A one-dimensional mixture of three Bose gases and one Fermi gas with contact repulsion

Spinless particles fill an infinite line, with ħ = 1, total density 1 and pair potentials λc δ(x − x′). We bound the ground-state energy per particle, E, at λ = 0.05, 0.2, 1 and 10.

Species | Density | Mass | c with A | c with B | c with C | c with D
A (boson) | 0.2 | 1 | 6 | 2 | 2 | 0
B (boson) | 0.1 | 1 | 2 | 4 | 1 | 0
C (boson) | 0.2 | 1 | 2 | 1 | 2 | 2
D (fermion) | 0.5 | 1 | 0 | 0 | 2 | –

Bounds on E and e(γ) are rounded outwards (lower ones down, upper ones up). Gaps come from the printed numbers.

A Lieb–Liniger gas of density n, inverse mass μ and coupling g has the energy density μn³e(γ)/2, with γ = g/(μn). Here e rises from γ at weak coupling to π²/3, and is enclosed from its integral equation, at the unrounded γ. The lowest state of any symmetry is bosonic, so this is a lower bound for any set of species that share μ and g. Split H into such pieces, where the μ's of those that hold a species add to at most its 1/mass, and the g's of those that hold a pair to at most its λc. The pieces' energies add to a lower bound. Like fermions never meet, so their coupling counts as ∞.

λ | Piece | n | μ | g | γ | e(γ) ≥ | Energy
0.05 | ABC | 0.5 | 0.31 | 0.05 | 0.323 | 0.25151 | 0.00487
0.05 | AB | 0.3 | 0.16 | 0.05 | 1.04 | 0.65937 | 0.00142
0.05 | AC | 0.4 | 0.24 | 0.05 | 0.521 | 0.37868 | 0.00291
0.05 | A | 0.2 | 0.29 | 0.15 | 2.59 | 1.2372 | 0.00144
0.05 | B | 0.1 | 0.53 | 0.1 | 1.89 | 1.0103 | 0.00027
0.05 | D | 0.5 | 1 | ∞ | ∞ | 3.2898 | 0.20561
So E ≥ 0.2165. Unused coupling: CD 0.1.
0.2 | ABC | 0.5 | 0.39 | 0.2 | 1.03 | 0.6516 | 0.0159
0.2 | AB | 0.3 | 0.17 | 0.2 | 3.92 | 1.568 | 0.0036
0.2 | AC | 0.4 | 0.3 | 0.2 | 1.67 | 0.9283 | 0.0089
0.2 | A | 0.2 | 0.14 | 0.6 | 21.4 | 2.756 | 0.0015
0.2 | B | 0.1 | 0.44 | 0.4 | 9.09 | 2.242 | 0.0005
0.2 | D | 0.5 | 1 | ∞ | ∞ | 3.289 | 0.2056
So E ≥ 0.236. Unused coupling: CD 0.4.
1 | ABC | 0.5 | 0.79 | 1 | 2.53 | 1.221 | 0.0603
1 | AB | 0.3 | 0.21 | 1 | 15.9 | 2.604 | 0.0074
1 | CD | 0.7 | 0.21 | 1 | 6.80 | 2.019 | 0.0727
1 | D | 0.5 | 0.79 | ∞ | ∞ | 3.289 | 0.1624
So E ≥ 0.302. Unused coupling: AA 4, AC 1, BB 2, CD 1.
10 | AB | 0.3 | 1 | 20 | 66.7 | 3.101 | 0.0419
10 | CD | 0.7 | 1 | 20 | 28.6 | 2.875 | 0.4931
So E ≥ 0.535. Unused coupling: AA 40, AC 20, BB 20, BC 10.

From above, a group of species shares one Lieb–Liniger wavefunction, with μ averaged over its particles and g over its pairs. Groups that overlap are independent, and add the mean field λc n n′ for each two of their species. Separate domains divide the line; n is then the density inside one, and its energy is weighted by its share.

λ | Group | Domain (share) | n | μ | g | γ | e(γ) ≤ | Energy
0.05 | A | 1 (1) | 0.2 | 1 | 0.3 | 1.50 | 0.8624 | 0.00345
0.05 | B | 1 (1) | 0.1 | 1 | 0.2 | 2.00 | 1.051 | 0.00053
0.05 | C | 1 (1) | 0.2 | 1 | 0.1 | 0.500 | 0.3660 | 0.00146
0.05 | D | 1 (1) | 0.5 | 1 | ∞ | ∞ | 3.290 | 0.20563
Mean field adds 0.01700, so E ≤ 0.2281.
0.2 | AC | 1 (1) | 0.4 | 1 | 0.6 | 1.50 | 0.8624 | 0.0276
0.2 | B | 1 (1) | 0.1 | 1 | 0.8 | 8.00 | 2.147 | 0.0011
0.2 | D | 1 (1) | 0.5 | 1 | ∞ | ∞ | 3.290 | 0.2056
Mean field adds 0.0520, so E ≤ 0.287.
1 | AB | 1 (0.82) | 15/41 | 1 | 4 | 10.9 | 2.373 | 0.0476
1 | D | 1 (0.82) | 25/41 | 1 | ∞ | ∞ | 3.290 | 0.3058
1 | C | 2 (0.18) | 10/9 | 1 | 2 | 1.80 | 0.9788 | 0.1208
So E ≤ 0.475.
10 | AB | 1 (0.74) | 15/37 | 1 | 40 | 98.7 | 3.161 | 0.0779
10 | D | 1 (0.74) | 25/37 | 1 | ∞ | ∞ | 3.290 | 0.3755
10 | C | 2 (0.26) | 10/13 | 1 | 20 | 26.0 | 2.840 | 0.1680
So E ≤ 0.622.

Method | λ = 0.05 | λ = 0.2 | λ = 1 | λ = 10
E ≥, pieces of one species (0.04 s per λ) | 0.2110 | 0.218 | 0.227 | 0.232
E ≥, pieces of up to two species (0.09 s) | 0.2155 | 0.231 | 0.291 | 0.535
E ≥, pieces of up to three species (0.1 s) | 0.2165 | 0.236 | 0.302 | 0.535
E ≥, pieces of up to four species (0.1 s) | 0.2165 | 0.236 | 0.302 | 0.535
E ≤, all independent | 0.2281 | 0.287 | 0.568 | 3.633
E ≤, one group | 1.6450 | 1.645 | 1.645 | 1.645
E ≤, all apart | 0.4222 | 0.644 | 1.073 | 1.547
E ≤, best grouping | 0.2281 | 0.287 | 0.475 | 0.622
best gap/upper bound | 5.1% | 18% | 36% | 14%